Bounds on the lowest ²A₁ and ⁴B₂ levels of LiH₃³⁺ (triangle with a long tail, R = 1.5 bohr)

Three electrons move in the continuum around fixed nuclei: H(1), H(2) and Li form an equilateral triangle of side R, and H(3) is a distance 2R beyond Li, on the line from the triangle's centre, where R = 1.5. In atomic units Ĥ = h₁ + h₂ + h₃ + 1/r₁₂ + 1/r₁₃ + 1/r₂₃, with h = −∇²/2 − 1/r_H(1) − 1/r_H(2) − 3/r_Li − 1/r_H(3). Energies omit the nuclear repulsion, 1/1.5 + 2·3/1.5 + 3/3 + 2·1/4.364 ≈ 6.125. The point group is C2v, with H(1) at (0, 0.75, −1.37), H(2) at (0, −0.75, −1.37), Li at (0, 0, −0.07) and H(3) at (0, 0, 2.93). In each of the sectors ²A₁ (totally symmetric) and ⁴B₂ (transforming like y), the levels are E₀ ≤ E₁ ≤ …, with each multiplet counted once. Enclose E₀.

Bounds are rounded outwards (lower ones and ρ down, upper ones up). Percentage gaps come from the printed numbers.

The simplest bound unites the centres. With the hydrogen-like g_A = −∇²/2 − 6/r_A, h = (1/6)g_H(1) + (1/6)g_H(2) + (1/2)g_Li + (1/6)g_H(3), so dropping the repulsion and filling each g's shells gives at least −40.5 for doublets (1s² 2s) and −27 for quartets (1s 2s 2p). The states of h below −0.84 are counted by the eigenvalues above 1 of its Birman–Schwinger kernel. Expanding that in 2024 Sturmians, with a bound on the rest, shows that eigenvalue number 31 is at most 0.986, so there are only 30: 13×a₁ + 7×b₂ + 7×b₁ + 3×a₂. Gaussian orbitals |i⟩ approximate those, and 5×a₁ + 2×b₂ + 2×b₁ + a₂ more allow for correlation. Bounds on their residuals prove h ≥ Σ eᵢ|i⟩⟨i| − 0.84(1 − P), where P projects on all 40. These are the main ones used below, with their radius about the centre of charge, their mean inverse distance from each kind of centre (which shows where they sit) and their e:

orbital | √⟨r²⟩ | ⟨1/r_H(1)⟩ | ⟨1/r_Li⟩ | ⟨1/r_H(3)⟩ | e
1a₁ | 0.592 | 0.68 | 2.98 | 0.33 | −6.189
2a₁ | 1.60 | 1.10 | 0.91 | 0.25 | −3.283
1b₂ | 1.58 | 0.85 | 0.82 | 0.27 | −2.775
1b₁ | 1.54 | 0.60 | 0.86 | 0.30 | −2.534
3a₁ | 1.9 | 0.41 | 0.80 | 0.52 | −2.395
4a₁ | 2.7 | 0.38 | 0.49 | 0.81 | −1.866
2b₂ | 2.1 | 0.67 | 0.62 | 0.31 | −1.847
5a₁ | 2.7 | 0.57 | 0.59 | 0.35 | −1.691
1a₂ | 2.5 | 0.46 | 0.49 | 0.26 | −1.526
3b₂ | 3.1 | 0.40 | 0.47 | 0.28 | −1.435

Without repulsion a configuration has its bare energy, the sum of its e. Bazley's projection restores part of the repulsion: by Cauchy–Schwarz, 1/r₁₂ is at least the operator that is (Q r₁₂ Q)⁻¹ on a set Q of orbital pairs and 0 elsewhere. One use of it is to split Ĥ into pairs, as half the sum of hᵢ + hⱼ + 2/rᵢⱼ. Each term is then above −8.140 (³A₁) as a triplet and −9.424 (¹A₁) as a singlet. That gives (3/4)(−8.140 − 9.424) ≥ −13.173 for doublets, which have on average 3/2 pairs of each kind, and (3/2)(−8.140) ≥ −12.210 for quartets, whose three pairs are all triplets. With the three projected repulsions kept together, a state with an electron outside P is only known to lie above the other two electrons' bound plus that electron's −0.84. That is a ceiling on the bounds, at −10.806 − 0.84 = −11.646 for doublets and −8.782 − 0.84 = −9.622 for quartets. With all pairs in Q, the sectors with the lowest bounds are:

sector | lowest configuration | bare | configurations | E₀ ≥
²A₁ | (1a₁)² 2a₁ | −6.189 − 6.189 − 3.283 = −15.661 | 5790 | −12.706
²B₂ | (1a₁)² 1b₂ | −6.189 − 6.189 − 2.775 = −15.153 | 5325 | −12.251
²B₁ | (1a₁)² 1b₁ | −6.189 − 6.189 − 2.534 = −14.912 | 5325 | −12.014
²A₂ | (1a₁)² 1a₂ | −6.189 − 6.189 − 1.526 = −13.904 | 4880 | ceiling
⁴B₂ | 1a₁ 2a₁ 1b₂ | −6.189 − 3.283 − 2.775 = −12.247 | 2487 | −10.343
⁴A₁ | 1a₁ 2a₁ 3a₁ | −6.189 − 3.283 − 2.395 = −11.867 | 2544 | −10.277
⁴B₁ | 1a₁ 2a₁ 1b₁ | −6.189 − 3.283 − 2.534 = −12.006 | 2487 | −10.116
⁴A₂ | 1a₁ 1b₂ 1b₁ | −6.189 − 2.775 − 2.534 = −11.498 | 2362 | ceiling

The next bare energies in ²A₁ are (1a₁)² 3a₁ at −14.773, (1a₁)² 4a₁ at −14.244 and (1a₁)² 5a₁ at −14.069. The next bare energies in ⁴B₂ are 1a₁ 1b₂ 3a₁ at −11.359, 1a₁ 2a₁ 2b₂ at −11.319 and 1a₁ 2a₁ 3b₂ at −10.907. With Q limited to pairs of the lowest orbitals (48 s in all), the ceiling and the first two levels' bounds are:

orbitals | ²A₁ ceiling | E₀ ≥ | E₁ ≥ | ⁴B₂ ceiling | E₀ ≥ | E₁ ≥
2 | −11.831 | −13.387 | −12.966 | −9.805 | −11.615 | −11.361
3 | −11.829 | −13.385 | −12.962 | −9.679 | −10.727 | −10.687
4 | −11.826 | −13.382 | −12.959 | −9.679 | −10.727 | −10.687
6 | −11.797 | −12.930 | −12.649 | −9.674 | −10.682 | −10.452
9 | −11.793 | −12.906 | −12.496 | −9.658 | −10.429 | −10.254
13 | −11.783 | −12.890 | −12.318 | −9.654 | −10.409 | −10.005
30 | −11.770 | −12.869 | −12.302 | −9.647 | −10.395 | −9.794
35 | −11.761 | −12.853 | −12.290 | −9.644 | −10.383 | −9.787
40 | −11.646 | −12.706 | −12.169 | −9.622 | −10.343 | −9.761

For a normalized ψ of K symmetrized correlated Gaussians, λ = ⟨Ĥ⟩ is an upper bound and r = (Ĥ − λ)ψ is the residual. If λ < ρ ≤ E₁, then (Ĥ − E₀)(Ĥ − ρ) ≥ 0, which gives Temple's E₀ ≥ λ − ‖r‖²/(ρ − λ). Even with half its kinetic energy, h is certified to stay above −11.9. So with T the electrons' kinetic energy and any s > 0, Ĥ + c ≥ (T + s)/2 for c = 35.7 + s/2. Dividing the product by Ĥ + c discounts the residual's short wavelengths, and gives the weighted bound E₀ ≥ λ − μ(ρ + c)/(ρ − λ) for a certified μ ≥ 2⟨r|(T + s)⁻¹|r⟩. Both norms are rounded up far enough to cover the rounding of λ.

²A₁ has ρ = −12.169, s = 10 and c = 40.7:

K | λ | ‖r‖² | μ | Temple's bound | weighted bound | seconds
2 | −12.230 | 37.7 | 0.422 | −630.3 | −209.609 | 0.2
4 | −12.388 | 26.7 | 0.182 | −134.4 | −36.099 | 0.4
8 | −12.467 | 15.1 | 0.0881 | −63.2 | −20.902 | 0.9
16 | −12.504 | 13.7 | 0.0371 | −53.4 | −15.664 | 2.5
32 | −12.523 | 7.16 | 0.0120 | −32.8 | −13.491 | 7.5
64 | −12.528 | 4.47 | 0.00360 | −25.0 | −12.815 | 26
128 | −12.5302 | 2.40 | 0.000822 | −19.18 | −12.5952 | 98

In the last row ρ − λ = 0.3612, so the weighted bound subtracts 0.000822·28.531/0.3612 ≤ 0.0650.

⁴B₂ has ρ = −9.761, s = 10 and c = 40.7:

K | λ | ‖r‖² | μ | Temple's bound | weighted bound | seconds
2 | −9.956 | 26.0 | 0.375 | −143.3 | −69.455 | 0.2
4 | −10.128 | 20.7 | 0.183 | −66.6 | −25.556 | 0.5
8 | −10.237 | 13.8 | 0.0833 | −39.3 | −15.652 | 1.3
16 | −10.280 | 9.45 | 0.0367 | −28.5 | −12.468 | 3.4
32 | −10.298 | 5.36 | 0.0126 | −20.28 | −11.024 | 9.6
64 | −10.304 | 4.01 | 0.00425 | −17.69 | −10.547 | 29
128 | −10.3062 | 1.62 | 0.00124 | −13.28 | −10.3766 | 100

In the last row ρ − λ = 0.5452, so the weighted bound subtracts 0.00124·30.939/0.5452 ≤ 0.0704.

Here are the lower bounds together. In brackets is each one's gap to the best upper bound, relative to the ionization energy (the ion's ground energy, from a separate trial function, less this level's upper bound: −10.660 + 12.530 = 1.870 for ²A₁) and the mean electron repulsion (1.784 for ⁴B₂).

method | ²A₁ | ⁴B₂
united centres | −40.5 (1496%) | −27 (936%)
bare | −15.661 (167%) | −12.247 (109%)
pairs | −13.173 (34%) | −12.210 (107%)
Bazley, 40 orbitals | −12.706 (9.4%) | −10.343 (2.1%)
Temple | −19.18 (356%) | −13.28 (167%)
weighted | −12.5952 (3.5%) | −10.3766 (3.9%)
E₀ ∈ | [−12.5952, −12.5302] | [−10.343, −10.3062]

⁴B₂ − ²A₁ is in [2.1872, 2.2890], and the first row whose bound on ⁴B₂ proves that order is "bare". Adding at least 6.124 for the centres puts ²A₁ above −6.472, at least 1.250 above separated ground-state Li⁺ + H + H⁺ + H⁺ (at most −(3 − 5/16)² − 1/2 ≤ −7.722, by a screened 1s² trial function). Adding at least 6.124 for the centres puts ⁴B₂ above −4.219, at least 1.281 above separated ground-state Li²⁺ + H + H + H⁺ (−9/2 − 1/2 − 1/2 = −5.5). The lowest doublet is ²A₁, as the same methods give ²B₂ ≥ −12.251, ²B₁ ≥ −12.014 and at least −11.646 in every other sector. The lowest quartet is ⁴B₂, as the same methods give ⁴A₁ ≥ −10.277, ⁴B₁ ≥ −10.116 and at least −9.622 in every other sector. The last trial functions have these means, which are not bounds (Σ runs over the electrons or their pairs, and equivalent centres are averaged):

state | kinetic energy | r₁₂ | Σ1/rᵢⱼ | Σ1/r_H(1) | Σ1/r_Li | Σ1/r_H(3)
²A₁ | 8.545 | 1.53 | 2.826 | 2.405 | 6.065 | 0.895
⁴B₂ | 7.046 | 1.97 | 1.784 | 2.522 | 4.419 | 0.835